A quantum dot of 21 unit cubes in three layers

Layer 1:
· · · · ·
A B · · ·
C D · · ·
E F · · ·
G H · · ·

Layer 2:
· · · · ·
I · · · ·
J K L M N
O P · · ·
Q R · · ·

Layer 3:
S · · · ·
T · · · ·
U · · · ·
· · · · ·
· · · · ·

Layers are stacked along z, with x to the right and y up the page. Bound the lowest eigenvalue λ of the continuum −∇² in the union of A to U, with ψ = 0 on its surface. How much does λ rise when one cube is removed?

Bounds, including those on each rise, are rounded outwards (lower ones down, upper ones up). Gaps and rises come from the printed bounds.

Enlarging the dot lowers λ, so the enclosing 5×5×3 box gives λ ≥ π²(1/25 + 1/25 + 1/9) ≥ 1.886. The ball of the same volume 21, with a radius just under 1.7115, lies lower too (Faber–Krahn), so λ ≥ π²/1.7115² ≥ 3.369. Along a wall-to-wall chord of length ℓ, the kinetic energy is at least π²/ℓ² per unit probability. Summed over the axis-parallel chords through a point, 1/ℓ² is 1/25 + 1/16 + 1/9 = 769/3600 in J; 1/25 + 1/9 + 1/4 = 361/900 in K; 1/16 + 1/9 + 1/4 = 61/144 in A and C; 1/16 + 1/4 + 1/4 = 9/16 in D, E, F, G, H, O and Q; 1/9 + 1/4 + 1/4 = 11/18 in P and R; 1/16 + 1/9 + 1 = 169/144 in I; and no less in B, L, M, N, S, T and U. So λ ≥ 769π²/3600 ≥ 2.108.

A plane section, which costs at least its own lowest level (certified separately), can replace two of the chords. Each cube then pays for its section and for the chord normal to it.

normal | sections and their lower bounds | a cheapest cube | λ ≥
x | ACEGIJOQSTU 2.51; BDFHKPR 3.49; L, M, N 19.73 | J: 2.51 + π²/25 | 2.90
y | CDJKLMNU 4.47; EFOP, GHQR 4.93; ABIT 9.35; S 19.73 | C: 4.47 + π²/16 | 5.08
z | ABCDEFGH 3.08; IJKLMNOPQR 3.40; STU 10.96 | A: 3.08 + π²/9 | 4.17

The inscribed 2×3×2 box CDEFGHJKOPQR gives λ ≤ 11π²/18 ≤ 6.032. A better trial state mixes the normalized ground states of four boxes, each extended by zero: u₁ on CDEFGHJKOPQR (2×3×2, level 6.032), u₂ on ABCDEFGH (2×4×1, level 12.96), u₃ on ACIJTU (1×2×3, level 13.44) and u₄ on JKLMN (5×1×1, level 20.14). Where they overlap, (∫uᵢuⱼ, ∫∇uᵢ·∇uⱼ) is (0.534, 2.97) for u₁u₂; (0.0907, 0.00696) for u₁u₃; (0.0979, 0.388) for u₁u₄; (0.129, 0.540) for u₂u₃; (0.0749, 0.297) for u₃u₄. These are rounded to the safe side, and ψ = 50u₁ + 2u₂ + 4u₃ + u₄ has ∫ψ² ≥ 2676.5332 and ∫|∇ψ|² ≤ 16013.62, so λ ≤ 5.983.

Hersch's method gives each shared face its own number p, and adds p∫ψ² over that face to the energy on one side and −p∫ψ² on the other, which changes nothing in total. Each cube then separates into intervals with these Robin coefficients at their ends (∞ at walls), and λ is at least the lowest cube's level. The table gives each interval's two coefficients and its ground state, with rounded constants and coordinates measured within the cube, and adds up the exact levels, each rounded down.

cube | x ends: ground state | y | z | level ≥
A | (∞, 0.78): sin(1.95x) | (−1.51, ∞): sinh(1.30(1−y)) | (∞, 0.64): sin(1.90z) | 3.80 − 1.70 + 3.59 = 5.69
B | (−0.78, ∞): sin(0.795(1−x)) | (−2.25, ∞): sinh(2.19(1−y)) | (∞, ∞): sin(πz) | 0.63 − 4.82 + 9.86 = 5.67
C | (∞, 0.03): sin(1.59x) | (−0.27, 1.51): sin(0.763(1−y) + 0.47) | (∞, 0.06): sin(1.61z) | 2.52 + 0.58 + 2.58 = 5.68
D | (−0.03, ∞): sin(1.55(1−x)) | (−0.24, 2.25): sin(0.927(1−y) + 0.39) | (∞, −0.02): sin(1.56z) | 2.40 + 0.85 + 2.42 = 5.67
E | (∞, −0.02): sin(1.56x) | (0.74, 0.27): cos(0.944y − 0.67) | (∞, −0.05): sin(1.54z) | 2.42 + 0.89 + 2.36 = 5.67
F | (0.02, ∞): sin(1.58(1−x)) | (0.74, 0.24): cos(0.927y − 0.67) | (∞, −0.07): sin(1.52z) | 2.50 + 0.85 + 2.32 = 5.67
G | (∞, 0): sin(πx/2) | (∞, −0.74): sin(0.861y) | (∞, 0.01): sin(1.58z) | 2.46 + 0.74 + 2.48 = 5.68
H | (0, ∞): cos(πx/2) | (∞, −0.74): sin(0.861y) | (∞, 0.01): sin(1.58z) | 2.46 + 0.74 + 2.48 = 5.68
I | (∞, ∞): sin(πx) | (−2.07, ∞): sinh(1.99(1−y)) | (−0.64, 1.17): sinh(0.432(1−z) + 0.39) | 9.86 − 3.98 − 0.19 = 5.69
J | (∞, 0.46): sin(1.82x) | (−0.09, 2.07): sin(1.02(1−y) + 0.46) | (−0.06, 3.07): sin(1.16(1−z) + 0.36) | 3.30 + 1.04 + 1.34 = 5.68
K | (−0.46, 3.74): sin(0.852(1−x) + 0.22) | (0, ∞): cos(πy/2) | (0.02, ∞): sin(1.58(1−z)) | 0.72 + 2.46 + 2.50 = 5.68
L | (−3.74, 3.74): exp(−3.74x) | (∞, ∞): sin(πy) | (∞, ∞): sin(πz) | −13.99 + 9.86 + 9.86 = 5.73
M | (−3.74, 3.75): sinh(3.74(1−x) + 3.3) | (∞, ∞): sin(πy) | (∞, ∞): sin(πz) | −13.99 + 9.86 + 9.86 = 5.73
N | (−3.75, ∞): sinh(3.75(1−x)) | (∞, ∞): sin(πy) | (∞, ∞): sin(πz) | −14.04 + 9.86 + 9.86 = 5.68
O | (∞, −0.02): sin(1.56x) | (0.73, 0.09): cos(0.830y − 0.72) | (0.05, ∞): sin(1.60(1−z)) | 2.42 + 0.68 + 2.56 = 5.66
P | (0.02, ∞): sin(1.58(1−x)) | (0.72, 0): cos(0.759(1−y)) | (0.07, ∞): sin(1.61(1−z)) | 2.50 + 0.57 + 2.60 = 5.67
Q | (∞, 0.01): sin(1.58x) | (∞, −0.73): sin(0.876y) | (−0.01, ∞): sin(1.56(1−z)) | 2.48 + 0.76 + 2.44 = 5.68
R | (−0.01, ∞): sin(1.56(1−x)) | (∞, −0.72): sin(0.891y) | (−0.01, ∞): sin(1.56(1−z)) | 2.44 + 0.79 + 2.44 = 5.67
S | (∞, ∞): sin(πx) | (−3.75, ∞): sinh(3.75(1−y)) | (∞, ∞): sin(πz) | 9.86 − 14.04 + 9.86 = 5.68
T | (∞, ∞): sin(πx) | (−1.94, 3.75): sinh(1.91(1−y) + 0.56) | (−1.17, ∞): sinh(0.726(1−z)) | 9.86 − 3.66 − 0.53 = 5.67
U | (∞, ∞): sin(πx) | (∞, 1.94): sin(2.28y) | (−3.07, ∞): sinh(3.06(1−z)) | 9.86 + 5.18 − 9.35 = 5.69

Hence λ ≥ 5.66, set by O, which beats the planes' 5.08. Subdividing tightens this. Each row below uses the optimal p on its grid for the lower bound, and Rayleigh–Ritz with piecewise triquadratic functions for the upper one. Graded parts grow as 1:3:5 from both ends.

parts per side | numbers p | functions | lower | upper | gap/upper | time
1 | 32 | 69 | 5.69 | 5.91 | 3.7% | 10 ms
2 equal | 380 | 899 | 5.74 | 5.85 | 1.9% | 60 ms
4 equal | 3536 | 8871 | 5.787 | 5.836 | 0.84% | 0.8 s
4 graded | 3536 | 8871 | 5.800 | 5.833 | 0.57% | 1.0 s
6 graded | 12492 | 31979 | 5.814 | 5.830 | 0.27% | 11 s

Removing a cube can only raise λ. The same method encloses the new level, here for seven of the cubes, favouring the well-occupied ones, beside the (uncertified) probability that each held before. Rises are measured from [5.814, 5.830].

removed | probability | lower | upper | rise
C | 7.4% | 6.861 | 6.921 | 17% to 20%
E | 14% | 8.40 | 8.72 | 44% to 50%
F | 14% | 8.33 | 8.61 | 42% to 49%
G | 3.8% | 6.398 | 6.491 | 9.7% to 12%
K, which cuts off LMN | 6.6% | 6.874 | 6.927 | 17% to 20%
O | 14% | 8.48 | 8.76 | 45% to 51%
P | 14% | 8.39 | 8.64 | 43% to 49%